Local energies for the spin-1/2 XXZ model on a graph of seven sites and ten bonds

The bonds ⟨ij⟩ are 1–2, 1–3, 2–4, 2–5, 3–5, 3–6, 4–5, 4–7, 5–6, 6–7. H = Σ J [Δ SᵢᶻSⱼᶻ − SᵢˣSⱼˣ − SᵢʸSⱼʸ], in the sector whose total Sᶻ is N below its maximum. Enclose the lowest eigenvalue E₀ for
  (a) N = 3; J = 8 on 1–2, 1–3, 4–7, 6–7 and 4 elsewhere; Δ = 2
  (b) N = 3; J = 4 on 2–4, 3–6 and 8 elsewhere; Δ = 1/2

Bounds are rounded outwards (lower ones down, upper ones up). Percentages come from the rounded numbers as printed.

(a) No off-diagonal element is positive, so by Perron–Frobenius some ground state is nonnegative and has every symmetry. Up to the site permutations (2 3)(4 6) and (1 7)(2 4)(3 6), the amplitudes (with their weights) are ψ₁ on ↓↓↓↑↑↑↑ (2), ψ₂ on ↓↓↑↓↑↑↑ (4), ψ₃ on ↓↓↑↑↓↑↑ (4), ψ₄ on ↓↓↑↑↑↓↑ (4), ψ₅ on ↓↓↑↑↑↑↓ (4), ψ₆ on ↓↑↑↓↓↑↑ (4), ψ₇ on ↓↑↑↓↑↓↑ (2), ψ₈ on ↓↑↑↑↓↑↓ (1), ψ₉ on ↑↓↓↓↑↑↑ (4), ψ₁₀ on ↑↓↓↑↓↑↑ (2), ψ₁₁ on ↑↓↑↓↓↑↑ (2), ψ₁₂ on ↑↓↑↑↓↓↑ (2). The weight w counts the configurations that share an amplitude. H is symmetric for the squared norm Σ wψ², and ⟨H⟩ = Σ wψ(Hψ)/Σ wψ². On the amplitudes, H acts as
  (Hψ)₁ = 12ψ₁ − 4ψ₃ − 4ψ₄
  (Hψ)₂ = 4ψ₂ − 2ψ₃ − 4ψ₅ − 2ψ₆ − 4ψ₉
  (Hψ)₃ = −2ψ₁ − 2ψ₂ + 4ψ₃ − 2ψ₄ − 2ψ₆ − 4ψ₁₀
  (Hψ)₄ = −2ψ₁ − 2ψ₃ − 4ψ₄ − 4ψ₅ − 2ψ₆ − 2ψ₇ − 4ψ₉
  (Hψ)₅ = −4ψ₂ − 4ψ₄ − 6ψ₅ − 4ψ₇ − 2ψ₈
  (Hψ)₆ = −2ψ₂ − 2ψ₃ − 2ψ₄ − 12ψ₆ − 2ψ₇ − 4ψ₈ − 4ψ₁₁ − 4ψ₁₂
  (Hψ)₇ = −4ψ₄ − 8ψ₅ − 4ψ₆ − 20ψ₇ − 8ψ₉
  (Hψ)₈ = −8ψ₅ − 16ψ₆ − 20ψ₈
  (Hψ)₉ = −4ψ₂ − 4ψ₄ − 4ψ₇ − 14ψ₉ − 2ψ₁₀ − 2ψ₁₁ − 2ψ₁₂
  (Hψ)₁₀ = −8ψ₃ − 4ψ₉ − 4ψ₁₀ − 4ψ₁₂
  (Hψ)₁₁ = −8ψ₆ − 4ψ₉ + 4ψ₁₁
  (Hψ)₁₂ = −8ψ₆ − 4ψ₉ − 4ψ₁₀ − 4ψ₁₂
The row sums are 4, −8, −8, −20, −20, −32, −44, −44, −32, −20, −8, −20, so E₀ ≥ −44 (Gershgorin).

For any positive ψ, the lowest level is a weighted average of the entry-by-entry ratios Hψ/ψ, as the overlap of ψ with that nonnegative ground state shows. So the least ratio is a lower bound (Barta), while ⟨H⟩ is an upper bound. ψ = (1, 1, 1, 2, 2, 2, 4, 4, 2, 1, 1, 1) gives Hψ = (0, −18, −12, −40, −48, −64, −128, −128, −62, −24, −20, −32), with ratios 0, −18, −12, −20, −24, −32, −32, −32, −31, −24, −20, −32. The least gives E₀ ≥ −32, and ⟨H⟩ = (−72 − 48 − 320 − 384 − 512 − 1024 − 512 − 496 − 48 − 40 − 64)/(2 + 4 + 4 + 16 + 16 + 16 + 32 + 16 + 16 + 2 + 2 + 2) = −55/2 = −27.5.

ψ = (1, 2, 1, 3, 4, 6, 11, 13, 5, 2, 2, 3) gives Hψ = (−4, −42, −28, −86, −114, −178, −328, −388, −148, −48, −60, −88), with ratios of about −4, −21, −28, −28.67, −28.5, −29.67, −29.82, −29.85, −29.6, −24, −30, −29.33. The least gives E₀ ≥ −30, and ⟨H⟩ = (−8 − 336 − 112 − 1032 − 1824 − 4272 − 7216 − 5044 − 2960 − 192 − 240 − 528)/(2 + 16 + 4 + 36 + 64 + 144 + 242 + 169 + 100 + 8 + 8 + 18) ≤ −29.3020.

Hence −30 ≤ E₀ ≤ −29.3020, a gap of 7.5% of the trial energy's depth below the best unsymmetrized configuration (at −20). Numerically (uncertified) E₀ ≈ −29.4160, so the lower bound has 84% of the slack.

(b) Now
  (Hψ)₁ = 3ψ₁ − 8ψ₃ − 4ψ₄
  (Hψ)₂ = ψ₂ − 4ψ₃ − 4ψ₅ − 4ψ₆ − 4ψ₉
  (Hψ)₃ = −4ψ₁ − 4ψ₂ − 4ψ₄ − 2ψ₆ − 4ψ₁₀
  (Hψ)₄ = −2ψ₁ − 4ψ₃ − ψ₄ − 4ψ₅ − 4ψ₆ − 2ψ₇ − 4ψ₉
  (Hψ)₅ = −4ψ₂ − 4ψ₄ − 2ψ₅ − 4ψ₇ − 4ψ₈
  (Hψ)₆ = −4ψ₂ − 2ψ₃ − 4ψ₄ − 4ψ₆ − 4ψ₇ − 4ψ₈ − 4ψ₁₁ − 4ψ₁₂
  (Hψ)₇ = −4ψ₄ − 8ψ₅ − 8ψ₆ − 5ψ₇ − 8ψ₉
  (Hψ)₈ = −16ψ₅ − 16ψ₆ − 7ψ₈
  (Hψ)₉ = −4ψ₂ − 4ψ₄ − 4ψ₇ − 6ψ₉ − 4ψ₁₀ − 4ψ₁₁ − 4ψ₁₂
  (Hψ)₁₀ = −8ψ₃ − 8ψ₉ − ψ₁₀ − 4ψ₁₂
  (Hψ)₁₁ = −8ψ₆ − 8ψ₉ + ψ₁₁
  (Hψ)₁₂ = −8ψ₆ − 8ψ₉ − 4ψ₁₀ − ψ₁₂
The row sums are −9, −15, −18, −21, −18, −30, −33, −39, −30, −21, −15, −21, so E₀ ≥ −39.

ψ = (1, 2, 2, 3, 3, 4, 5, 6, 4, 3, 3, 3) gives Hψ = (−25, −50, −44, −67, −70, −108, −125, −154, −100, −63, −61, −79), with ratios of about −25, −25, −22, −22.33, −23.33, −27, −25, −25.67, −25, −21, −20.33, −26.33. The least gives E₀ ≥ −27, and ⟨H⟩ = (−50 − 400 − 352 − 804 − 840 − 1728 − 1250 − 924 − 1600 − 378 − 366 − 474)/(2 + 16 + 16 + 36 + 36 + 64 + 50 + 36 + 64 + 18 + 18 + 18) = −4583/187 ≤ −24.5080.

ψ = (3, 6, 5, 8, 9, 13, 15, 20, 12, 8, 8, 10) gives Hψ = (−63, −150, −126, −200, −214, −330, −379, −492, −292, −184, −192, −242), with ratios of about −21, −25, −25.2, −25, −23.78, −25.38, −25.27, −24.6, −24.33, −23, −24, −24.2. The least gives E₀ ≥ −330/13 ≥ −25.3847, and ⟨H⟩ = (−378 − 3600 − 2520 − 6400 − 7704 − 17160 − 11370 − 9840 − 14016 − 2944 − 3072 − 4840)/(18 + 144 + 100 + 256 + 324 + 676 + 450 + 400 + 576 + 128 + 128 + 200) = −24.66.

Hence −25.3847 ≤ E₀ ≤ −24.66, a gap of 4.1% of the trial energy's depth below the best unsymmetrized configuration (at −7). Numerically E₀ ≈ −24.6815, so the lower bound has 97% of the slack.